Consistent marginals for the spin-(½, 2) Heisenberg two-leg ladder

Each cell n ∈ ℤ has spins aₙ and bₙ of lengths ½ and 2 (ħ = 1), and

H = Σₙ [aₙ·aₙ₊₁ + bₙ·bₙ₊₁ + 2 aₙ·bₙ].

Bound the ground-state energy per cell, e, by requiring a cluster's density matrix to look translation invariant.

Gaps and percentages come from the printed, rounded numbers, unless stated otherwise.

On the consecutive sites b₁, a₂, b₂, a₃, b₃ (written b₁…b₃), sharing each term equally among its copies gives

K = a₂·a₃ + (1/2) (b₁·b₂ + b₂·b₃) + a₂·b₂ + a₃·b₃,

whose translates add up to H. The lowest sectors of K begin at −6.759 for total spin 1 (12 multiplets), −7.83192 for 2 (17) and −6.218 for 3 (16). So e ≥ −7.8320 (bounds are verified and rounded outwards). Averaged over translations, the true state has the same reduced density matrix (marginal) on b₁a₂b₂ and b₂a₃b₃, and minimizing ⟨K⟩ under that condition raises the bound to −7.7990. To see what matters, each row below requires one more operator to have the same mean on all its copies in the cluster. Each was picked for its gain and simplicity, from up to 13 tried at that step.

operator | copies' means in the previous optimal density matrix | e ≥ | part of the full gain so far | lost if only this row is dropped (from unrounded values)
aₙ·bₙ | −1.343, −1.417 | −7.8158 | 49% | 94%
bₙ·aₙ₊₁ | 0.923, 0.955 | −7.8084 | 72% | 50%
bₙ·bₙ₊₁ | −4.86, −4.60 | −7.7991 | 99.7% | 28%

The multipliers of these conditions add terms that cancel between translates. Rounded, they give the certificate

K′ = a₂·a₃ + 0.45 b₁·b₂ + 0.55 b₂·b₃ + 1.7 a₂·b₂ + 0.3 a₃·b₃ − 0.6 b₁·a₂ + 0.6 b₂·a₃.

The lowest sectors of K′ begin at −6.693 for total spin 1, −7.800303 for 2 and −7.774 for 3. So e ≥ −7.8004. The last row's −7.7991 uses the multipliers before rounding, and the full −7.7990 uses all the conditions, in separate certificates.

Matrix-product states of bond dimension χ give e ≤ −7.180 (χ = 2), −7.414 (χ = 4), −7.479 (χ = 8), −7.498 (χ = 16) and −7.504 (χ = 32). The best product state found has −6.250, so the correlation energy is about 1.254. The table's three lower bounds impose no condition, equal means for the terms of H, and equal marginals. The gap from the third to −7.504 is given relative to the correlation energy.

best cluster tried of each length | states | no condition | terms of H | marginals | gap | time
a₁…b₂ | 100 | −8.75 | −8.75 | −8.75 | 99% | 0.1 s
b₁…b₃ | 500 | −7.8320 | −7.8156 | −7.7990 | 24% | 0.3 s
b₁…a₄ | 1000 | −7.792 | −7.784 | −7.772 | 21% | 0.4 s
a₁…a₄ | 2000 | −7.802 | −7.767 | −7.745 | 19% | 0.5 s
a₁…b₄ | 10000 | −7.867 | −7.746 | −7.745 | 19% | 7 s

Hence −7.745 ≤ e ≤ −7.504. The lower bound comes from the marginals on a₁…a₄, by a separate certificate that is not printed. On a₁…b₄, operators outside H close 0.4% of the gap left at −7.746.

uncertified mean | optimum on 5 spins | on 8 | trial state
aₙ·aₙ₊₁ | −0.287 | −0.263 | −0.251
bₙ·bₙ₊₁ | −4.739 | −4.689 | −4.477
aₙ·bₙ | −1.386 | −1.396 | −1.388
bₙ·aₙ₊₁ | 0.938 | 0.939 | 0.909

The optimum has entropy 2.38 bits on b₁…b₃ but 2.79 on b₁a₂b₂, a drop that no translation-invariant state can have. On a₁…b₄ the drop is 2.3 bits.

With coefficient g on O = aₙ·bₙ, equal marginals within a₁…a₄ and freshly optimized trial states with χ ≤ 16 give:

g | e ≥ | e ≤ | product state | gap | ⟨O⟩ at the optimum | in the trial state
0.5 | −5.824 | −5.586 | −4.750 | 28% | −1.029 | −1.053
1 | −6.405 | −6.168 | −5.250 | 26% | −1.254 | −1.245
2 | −7.745 | −7.498 | −6.250 | 20% | −1.396 | −1.388
3 | −9.168 | −8.915 | −7.250 | 15% | −1.443 | −1.438
4 | −10.622 | −10.366 | −8.250 | 12% | −1.464 | −1.461